Weighted clusters for the spin-1/2 Heisenberg model on the bilayer Cairo pentagonal lattice, J = (1, 1, 0.2, 0.2)

Spins 1/2 sit on the infinite bilayer Cairo pentagonal lattice. Its 2D cell has twelve sites (A1 to A4, B1 to B8), and B7(0,−1) is B7 shifted by (0,−1) cells. Each cell's 26 bonds form four symmetry classes:
class 1, J₁ = 1: A1–B1, A1–B2, A1–B3, A1–B7(0,−1), A2–B4, A2–B5(0,1), A2–B6, A2–B8(1,0), A3–B1(1,0), A3–B2, A3–B3(1,1), A3–B7, A4–B4, A4–B5(−1,0), A4–B6(0,−1), A4–B8 (in a layer, making separate nets)
class 2, J₂ = 1: B1–B7, B2–B3(1,0), B4–B5, B6–B8 (in a layer, making dimers)
class 3, J₃ = 0.2: A1–A4, A2–A3 (rungs, making dimers)
class 4, J₄ = 0.2: B1–B8, B2–B4, B3–B5(−1,0), B6–B7 (rungs, making dimers)
H = Σ J Sᵢ·Sⱼ counts each bond once, with ħ = 1. Bound the ground-state energy per site, e.

Bounds are rounded outwards (lower ones down, upper ones up). Unless stated otherwise, gaps and percentages come from the printed numbers.

Let c₁, c₂, c₃, c₄ be the means of ⟨S·S⟩ over each class. Then e = (4/3)c₁ + (1/3)c₂ + (1/30)c₃ + (1/15)c₄. Adding angular momenta shows 2c₁ + c₂ ≥ −5/4 on a three-arm star (B1, A1, B7, A3(−1,0)), 4c₁ ≥ −3/2 on a four-arm star (A1, B1, B2, B3, B7(0,−1)), 2c₁ + c₂ + c₄ ≥ −3/2 on a four-arm star (B1, A1, B7, B8, A3(−1,0)) and 4c₁ + c₃ ≥ −7/4 on a five-arm star (A1, A4, B1, B2, B3, B7(0,−1)). Multiplying by 4/15, 2/15, 1/15 and 1/30 and summing gives e ≥ −0.6917.

Any state bounds e from above. These repeat a unit along the given cell vectors, perhaps with commuting or disjoint gates on top, so that interval arithmetic can evaluate them on the infinite lattice.
optimized unit | repeated by | e ≤
24 unentangled spins | (1,1) (1,−1) | −0.3440
24 spins with 52 commuting gates exp(−iθSᶻSᶻ), one a bond, in local axes | (1,1) (1,−1) | −0.4762
two 12-site clusters | (1,1) (1,−1) | −0.4594
two 12-site clusters joined by six 4-site gates | (1,1) (1,−1) | −0.4959

For Anderson's cluster bound, spread one cell's total couplings, 16 for c₁, 4 for c₂, 0.4 for c₃ and 0.8 for c₄, over the matching terms in a cluster, to make an operator W. Averaged over its symmetry copies, ⟨W⟩ = 12e in the ground state, so e ≥ λ/12 for its lowest eigenvalue λ. The weights can be tuned, and other terms added with weights that cancel over equivalent places, since neither changes that average. These are six of 50 clusters tried with tuned weights, each the best trade-off of bound and simplicity in its size range, except IV, picked as a weaker contrast:
I, a class-1 bond with five of its seven neighbours: A1, B1, A4, B8, B7, B2, A3(−1,0)
II, a class-1 bond with six of its seven neighbours and one further site: A1, B1, A4, B8, B7, B2, B3, A3(−1,0), B2(−1,0)
III, a class-1 bond with its seven neighbours and two further sites: A1, B1, A4, B8, B7, B2, B3, A3(−1,0), B7(0,−1), B6, B2(−1,0)
IV, a square with its eight neighbours: B1, B7, B6, B8, A1, A2, A3, A4, A1(0,1), A2(−1,0), A3(−1,0), A4(0,1)
V, a class-1 bond with its seven neighbours and four further sites: A1, B1, A4, B8, B7, B2, B3, A3(−1,0), B7(0,−1), B6, B4, B2(−1,0), A3
VI, a square with its eight neighbours and four further sites: B1, B7, B6, B8, A1, A2, A3, A4, A1(0,1), A2(−1,0), A3(−1,0), A4(0,1), B2, B4, B3(0,1), B5(−1,1)

The table has certified lower bounds on e, with the number of free weights in brackets. The gap is from a row's best bound to the best trial state's energy, relative to that energy's magnitude, 0.4959.
cluster | sites | bonds by class | equal weights | tuned weights | added pair terms | added four-site terms | gap | seconds
I | 7 | 4+1+1+1 | −0.8702 | −0.7310 (3) | −0.6593 (8) | −0.6587 (14) | 33% | <0.1
II | 9 | 6+2+1+1 | −0.7505 | −0.6310 (6) | −0.5958 (20) | −0.5922 (87) | 19% | 1
III | 11 | 7+3+1+2 | −0.6829 | −0.6129 (9) | −0.5691 (35) | not run | 15% | 1
IV | 12 | 8+2+4+2 | −0.7280 | none free | −0.6298 (2) | −0.6242 (5) | 26% | 0.4
V | 13 | 10+3+1+3 | −0.6964 | −0.6004 (13) | −0.5663 (55) | not run | 14% | 13
VI | 16 | 16+2+4+4 | −0.6296 | −0.6139 (2) | −0.6033 (5) | not run | 22% | 10
On V, tuned weights close 48% of the gap from −0.6964 and added pair terms 17%. The 11 sites of III beat the 12 of IV by 0.0551.

Number the sites of V from 1 to 13. Each row's terms share its weight evenly.
for | terms | equal weight | mean in a ground state of that W | tuned weight
c₁ | 1–2 | 1.6 | −0.030 | 4.4
c₁ | 1–6 | 1.6 | −0.284 | 2.1
c₁ | 1–7 | 1.6 | −0.296 | 2.4
c₁ | 1–9 | 1.6 | −0.544 | 1.4
c₁ | 2–8 | 1.6 | −0.493 | 2
c₁ | 3–4 | 1.6 | −0.272 | 0
c₁ | 3–11 | 1.6 | −0.665 | 0
c₁ | 5–13 | 1.6 | −0.391 | 1.4
c₁ | 6–13 | 1.6 | −0.509 | 1
c₁ | 8–12 | 1.6 | −0.376 | 1.3
c₂ | 2–5 | 4/3 | −0.425 | 2.6
c₂ | 4–10 | 4/3 | −0.665 | 0
c₂ | 7–12 | 4/3 | −0.494 | 1.4
c₃ | 1–3 | 0.4 | −0.057 | 0.4
c₄ | 2–4 | 4/15 | −0.058 | 0.5
c₄ | 5–10 | 4/15 | −0.058 | 0.3
c₄ | 6–11 | 4/15 | −0.049 | 0
Equal weights let c₁ be −0.665 on 3–11 but −0.030 on the equivalent 1–2. Tuning gives these two terms the weights 0 and 4.4, and both means become −0.330 in a mixture of the tuned W's lowest states. For total Sᶻ = 1/2, 3/2, 5/2, 7/2, 9/2, W's lowest levels are −7.2052, −7.2052, −7.1409, −6.7697, −4.9230, and no other sector goes below the least of them. With these rounded weights, interval Cholesky factorization proves W ≥ −7.2053, so e ≥ −0.6005. The table's −0.6004 comes from a separate certificate, with the weights tuned to seven decimals.

That optimum still tells apart operators that the lattice makes equivalent. Added terms equalize the sets (a), (b) and (c) in turn, each the best of up to four tried, using 20 of the 42 further free weights.
set | added terms | mean just before its turn | weight
(a) | S·S on 1–5 | 0.128 | 0.17
(a) | S·S on 1–12 | 0.103 | −0.32
(a) | S·S on 2–13 | 0.103 | −0.29
(a) | S·S on 3–10 | 0.153 | 0.03
(a) | S·S on 5–8 | 0.221 | 1.7
(a) | S·S on 7–8 | 0.054 | −1.29
(b) | S·S on 2–6 | 0.071 | 0.01
(b) | S·S on 2–7 | 0.047 | 0.34
(b) | S·S on 2–12 | 0.042 | −0.27
(b) | S·S on 4–11 | 0.148 | −0.03
(b) | S·S on 5–6 | −0.012 | −1.21
(b) | S·S on 6–9 | 0.195 | 0.58
(b) | S·S on 7–9 | 0.182 | 0.61
(b) | S·S on 10–11 | −0.257 | −0.03
(c) | S·S on 1–4 | 0.120 | 0.21
(c) | S·S on 1–11 | 0.102 | −0.11
(c) | S·S on 2–3 | 0.092 | −0.32
(c) | S·S on 3–6 | 0.136 | 0.04
(c) | S·S on 3–7 | 0.102 | −0.07
(c) | S·S on 3–9 | 0.180 | 0.2
(c) | S·S on 4–8 | 0.124 | 0.11
(c) | S·S on 10–13 | 0.135 | 0.05
(c) | S·S on 11–13 | 0.073 | −0.11
The 17 earlier weights are now 5.16, 2.46, 2.63, 2.01, 3.18, 0.02, 0.02, 0.18, 0.21, 0.13, 3.59, 0.06, 0.35, 0.4, 0.81, 0.07, −0.08. With this rounding, W ≥ −6.8493, so e ≥ −0.5708, a gain of 0.0297. With unrounded weights, the three steps bring 56%, 38% and 6% of the gain. The table's −0.5663 comes from a separate certificate, with all 55 free weights tuned to seven decimals.

The best lower bound is the table's entry for V with added pair terms, whose certificate isn't printed. So −0.5663 ≤ e ≤ −0.4959, which is 0.1519 to 0.2223 below the unentangled state's −0.3440. Diagonalizing 12 sites with periods (1,0) (0,1) gives an uncertified −0.4462, which the upper bound rules out for the infinite lattice.
uncertified mean | optimum of cluster V | best trial state | difference × coefficient in e
c₁ | −0.3022 | −0.2540 | 0.0643
c₂ | −0.4495 | −0.4338 | 0.0052
c₃ | −0.1234 | −0.1347 | −0.0004
c₄ | −0.1401 | −0.1232 | 0.0011
The last column adds up to 0.0702, which differs from cluster V's gap of 0.0704 owing to rounding.

Retuning cluster V, without added terms, at other values of J₂ gives these bounds, beside its uncertified means:
J₂ | e ≥ | c₁ | c₂ | c₃ | c₄
0.25 | −0.5227 | −0.36 | −0.11 | −0.16 | −0.34
0.5 | −0.5395 | −0.35 | −0.28 | −0.15 | −0.29
0.75 | −0.5668 | −0.34 | −0.37 | −0.15 | −0.23
1.25 | −0.6376 | −0.32 | −0.46 | −0.16 | −0.16
1.5 | −0.6773 | −0.31 | −0.49 | −0.19 | −0.14
2 | −0.7624 | −0.29 | −0.53 | −0.26 | −0.13
Used as a trial state at another J₂, the original ground state has energy e + ((1/3)c₂)(J₂ − 1), which can't be below that row's bound. Since e ≤ −0.4959, J₂ = 0.25 gives c₂ ≤ (−0.5227 + 0.4959)/(−0.25) ≤ 0.108.